Weighted Anderson clusters for the spin-(1, 5/2) Heisenberg asymmetric sawtooth chain

Each cell n ∈ ℤ has spins aₙ and bₙ of lengths 1 and 5/2 (ħ = 1), and

H = Σₙ [aₙ·bₙ − bₙ·aₙ₊₁ + 0.5 aₙ·aₙ₊₁].

Bound the ground-state energy per cell, e, by sharing each coupling among its copies in a finite cluster, equally and then optimally.

Gaps and percentage ranges come from the printed, rounded bounds, and the ranges are rounded outwards (lower ends down, upper ends up).

If the translates of K add up to H, then e is at least K's lowest level. All bounds are verified and rounded outwards. On the consecutive sites a₁, b₁, a₂, equal shares give

K = a₁·b₁ − b₁·a₂ + (1/2) a₁·a₂.

For total spin 5/2, with a₁ + b₁ of length 3/2, 5/2 or 7/2, the matrix is [[−59/10, −7√6/10, 0], [−7√6/10, −6/35, −5√3/7], [0, −5√3/7, 71/14]]. The sectors of K begin at 0.5 for total spin ½ (1 multiplet), −√22/2 ≈ −2.345 for 3/2 (2), −6.384 for 5/2 (3), −√46/2 ≈ −3.391 for 7/2 (2) and 0.5 for 9/2 (1). The lowest is a root of 4λ³ + 4λ² − 137λ + 3. So e ≥ −6.384.

On the consecutive sites a₁, b₁, a₂, b₂, a₃ (written a₁…a₃), equal shares give

K = (1/2) (a₁·b₁ + a₂·b₂) − (1/2) (b₁·a₂ + b₂·a₃) + (1/4) (a₁·a₂ + a₂·a₃).

The lowest sectors of K begin at −6.310 for total spin 1 (19 multiplets), −6.121 for 2 (25), −5.812 for 3 (26) and −5.334 for 4 (23). So e ≥ −6.310.

The lowest multiplet has ⟨a₁·b₁⟩ = −3.40 and ⟨a₂·b₂⟩ = −3.20; ⟨b₁·a₂⟩ = 2.42 and ⟨b₂·a₃⟩ = 2.49; ⟨a₁·a₂⟩ = −1.02 and ⟨a₂·a₃⟩ = −1.18. To first order, moving part of a positive coupling to a copy with a higher mean, or of a negative coupling to a copy with a lower mean, raises the level. Optimizing and rounding gives

K = 0.25 a₁·b₁ + 0.75 a₂·b₂ − 0.75 b₁·a₂ − 0.25 b₂·a₃ + 0.25 a₁·a₂ + 0.25 a₂·a₃.

The lowest sectors of K begin at −5.427 for total spin 0, −6.2633 for 1, −6.031 for 2 and −5.656 for 3. So e ≥ −6.264. This cluster's −6.259 in the table below uses the shares before rounding.

Matrix-product states of bond dimension χ give e ≤ −5.903 (χ = 2), −6.033 (χ = 4), −6.055 (χ = 8), −6.062 (χ = 16) and −6.063 (χ = 32 to 48). For 6 of the 8 clusters tried, picked by their results, the table has the lower bound with equal shares, that level's total spin, and the bound with optimized shares. A gap is the distance to −6.063 as a fraction of |e| ≈ 6.063.

cluster | spins | states | equal shares | total spin | gap | optimized | gap | time
a₁b₁a₂ | 3 | 54 | −6.384 | 5/2 | 5.3% | −6.384 | 5.3% | 0.01 s
a₁…b₂ | 4 | 324 | −6.384 | 0 | 5.3% | −6.384 | 5.3% | 0.01 s
a₁…a₃ | 5 | 972 | −6.310 | 1 | 4.1% | −6.259 | 3.2% | 0.04 s
b₁…b₃ | 5 | 1944 | −6.180 | 5/2 | 1.9% | −6.178 | 1.9% | 0.03 s
b₁…a₄ | 6 | 5832 | −6.175 | 7/2 | 1.8% | −6.138 | 1.2% | 0.1 s
a₁…a₄ | 7 | 17496 | −6.201 | 5/2 | 2.3% | −6.132 | 1.1% | 0.3 s

So −6.132 ≤ e ≤ −6.063. The lower bound comes from the row a₁…a₄, whose shares are listed below. The cluster a₁…a₃, which cuts b₀·a₁, a₀·a₁ on the left and a₃·b₃, a₃·a₄ on the right, leaves an optimized gap of 0.196, which is 1.7 times the 0.115 of b₁…b₃, which cuts a₁·b₁, a₁·a₂ on the left and b₃·a₄, a₃·a₄ on the right. On a₁…a₃ optimizing gains 0.051. With the rest kept equal, reweighting aₙ·bₙ alone recovers 87% of the unrounded gain; bₙ·aₙ₊₁ alone, 37%; aₙ·aₙ₊₁ alone, 27% (separate gains need not add up).

On a₁…a₄, the rounded shares below, listed from left to right, prove e ≥ −6.132. At the optimum, some state of the lowest level gives all copies of a term one mean. The means are uncertified.

term | copies' means at equal shares | new shares | common mean at the optimum | trial state
aₙ·bₙ | −3.39, −3.19, −3.16 | 0.05, 0.5, 0.45 | −3.212 | −3.182
bₙ·aₙ₊₁ | 2.38, 2.39, 2.49 | −0.55, −0.5, 0.05 | 2.402 | 2.378
aₙ·aₙ₊₁ | −1.02, −1.01, −1.16 | 0.02, 0.25, 0.23 | −1.035 | −1.008

The classical energy is −5.5, so fluctuations deepen it by 10.2 to 11.5%. Linear spin-wave theory gives −6.0252, above [−6.132, −6.063].

With coupling J on aₙ·aₙ₊₁, the cluster a₁…a₃ has these rounded best shares. The upper bounds use χ ≤ 16.

J | equal-share bound | shares of aₙ·bₙ | bₙ·aₙ₊₁ | aₙ·aₙ₊₁ | e ≥ | e ≤
0.25 | −6.040 | 0.25, 0.75 | −0.75, −0.25 | 0.125, 0.125 | −5.997 | −5.815
0.75 | −6.591 | 0.1, 0.9 | −0.8, −0.2 | 0.375, 0.375 | −6.534 | −6.318
1 | −6.880 | 0.1, 0.9 | −0.9, −0.1 | 0.5, 0.5 | −6.815 | −6.582
1.5 | −7.480 | 0, 1 | −1, 0 | 0.75, 0.75 | −7.400 | −7.130